Do 5pσ and 5gσ cross in ClC²²⁺?

An electron in ℝ³ has H = −½Δ − 17/r_A − 6/r_B in atomic units, with A and B fixed R apart. In ξ = (r_A+r_B)/R and η = (r_B−r_A)/R, the level 5pσ has axial angular momentum m = 0, 3 nodes in ξ and one node in η, and 5gσ has m = 0, no node in ξ and 4 nodes in η (the names are those of the united atom). Are their energies E(R) ever equal?

Bounds are rounded outwards (lower ones down, upper ones up). The column "apart by at least" and the percentage come from the printed bounds.

5pσ starts from charge 23's 5p as −529/50 − 57.56R². 4sσ and 5pσ never cross, so at large R they end at −289/32 (n = 4 on A) and −289/50 (n = 5 on A), 5pσ with parabolic numbers n₁ = 3, n₂ = 1. There it is about −289/50 − 6/R + 90/(17R²).
5gσ starts from charge 23's 5g as −529/50 − 1.246R². 1sσ, 2pσ, 3dσ, 4fσ and 5gσ never cross, so at large R they end at −289/2 (n = 1 on A), −289/8 (n = 2 on A), −18 (n = 1 on B), −289/18 (n = 3 on A) and −289/32 (n = 4 on A), 5gσ with parabolic numbers n₁ = 0, n₂ = 3. There it is about −289/32 − 6/R − 108/(17R²).
These series put 5pσ lower at small R and 5gσ lower at large R.

With E = −2p²/R², 2r_Ar_B(H−E) is the sum of X = −∂(ξ²−1)∂ + p²(ξ²−1) − 23Rξ on ξ > 1 and Y = −∂(1−η²)∂ + p²(1−η²) − 11Rη on |η| < 1. 5pσ pairs X's fourth eigenvalue α with Y's second β, and 5gσ the lowest with the fifth. As α + β grows with p and vanishes at the level, a level is above a trial energy exactly when its α + β > 0 there. On Laguerre and Legendre series, X and Y are diagonal plus a sum of squares. Dropping the squares beyond a cut gives exact floors under α and β, and zeroing the coefficients beyond it gives ceilings.
At R = 0.2 and p = 0.465, 5pσ has α ≤ −2.56 and β ≤ 2.45, so α + β ≤ −0.11; 5gσ has α ≥ −19.8 and β ≥ 20.1, so α + β ≥ 0.3. So 5pσ < −2(0.465/0.2)² < 5gσ.
At R = 0.35 and p = 0.805, 5pσ has α ≥ −2.72 and β ≥ 2.99, so α + β ≥ 0.27; 5gσ has α ≤ −20.7 and β ≤ 20.5, so α + β ≤ −0.2. So 5gσ < −2(0.805/0.35)² < 5pσ.
Hence they cross between 0.2 and 0.35. At 0.35, cuts at N Laguerre and L Legendre terms give:
N | L | 5gσ | 5pσ | apart by at least | time
5 | 6 | [−10.9, −10.7] | [−13.6, −10.3] | overlap | 10 ms
6 | 6 | [−10.9, −10.7] | [−12.1, −10.3] | overlap | 20 ms
7 | 6 | [−10.88, −10.73] | [−10.86, −10.38] | overlap | 20 ms
8 | 6 | [−10.88, −10.73] | [−10.39, −10.38] | 0.34 | 20 ms

Bisecting [0.2, 0.35], with cuts that enclose each level to 1/30 of their difference before rounding:
R | 5pσ | 5gσ | lower | N, L (each the larger of the two levels')
0.3 | [−10.59, −10.58] | [−10.70, −10.69] | 5gσ | 9, 7
0.25 | [−10.78, −10.77] | [−10.67, −10.65] | 5pσ | 10, 7
0.28 | [−10.663, −10.662] | [−10.681, −10.680] | 5gσ | 9, 8
0.26 | [−10.741, −10.740] | [−10.668, −10.666] | 5pσ | 10, 7
0.27 | [−10.703, −10.701] | [−10.674, −10.673] | 5pσ | 9, 8
0.275 | [−10.6820, −10.6819] | [−10.6769, −10.6768] | 5pσ | 9, 8
0.278 | [−10.6701, −10.6700] | [−10.6791, −10.6790] | 5gσ | 9, 8
0.276 | [−10.67796, −10.67795] | [−10.67759, −10.67758] | 5pσ | 9, 9
0.277 | [−10.6741, −10.6739] | [−10.6784, −10.6783] | 5gσ | 9, 8
0.2765 | [−10.6760, −10.6759] | [−10.6780, −10.6779] | 5gσ | 9, 8
A crossing lies in [0.276, 0.2765], a range of 0.18%. The product RE falls as R grows, by the virial theorem, so the energy there is between 0.2765×(−10.676)/0.276 ≥ −10.696 and 0.276×(−10.677)/0.2765 ≤ −10.657, using long cuts for 5pσ's floor at 0.2765 and its ceiling at 0.276.

There, uncertified, 5pσ has kinetic energy 9.59, ⟨ξ⟩ = 3.84 and ⟨η⟩ = −0.19 in its eigenfunctions of X and Y, and 5gσ has 10.88, 7.00 and −0.04, so the slopes differ by 1.29/0.276 ≈ 4.7. Both have m = 0, yet the non-crossing rule fails, because α is a further conserved quantity: about −2.72 for 5pσ and −20.3 for 5gσ.

Since RE falls, on a stretch [x, y] the difference 5pσ − 5gσ is at least (y × 5pσ's floor at y − x × 5gσ's ceiling at x)/y:
on [0.541, 0.6], (0.541×10.9 − 0.6×9.6)/0.6 ≥ 0.228;
on [0.496, 0.541], (0.496×10.9 − 0.541×9.8)/0.541 ≥ 0.193;
on [0.461, 0.496], (0.461×10.8 − 0.496×9.9)/0.496 ≥ 0.137;
on [0.433, 0.461], (0.433×10.83 − 0.461×9.99)/0.461 ≥ 0.182;
on [0.411, 0.433], (0.411×10.8 − 0.433×10.08)/0.433 ≥ 0.171;
on [0.393, 0.411], (0.393×10.78 − 0.411×10.16)/0.411 ≥ 0.147;
on [0.378, 0.393], (0.378×10.76 − 0.393×10.23)/0.393 ≥ 0.119;
on [0.35, 0.354], (0.35×10.73 − 0.354×10.37)/0.354 ≥ 0.238.
With 2 more such stretches, not shown, that excludes a crossing from 0.35 to 0.6.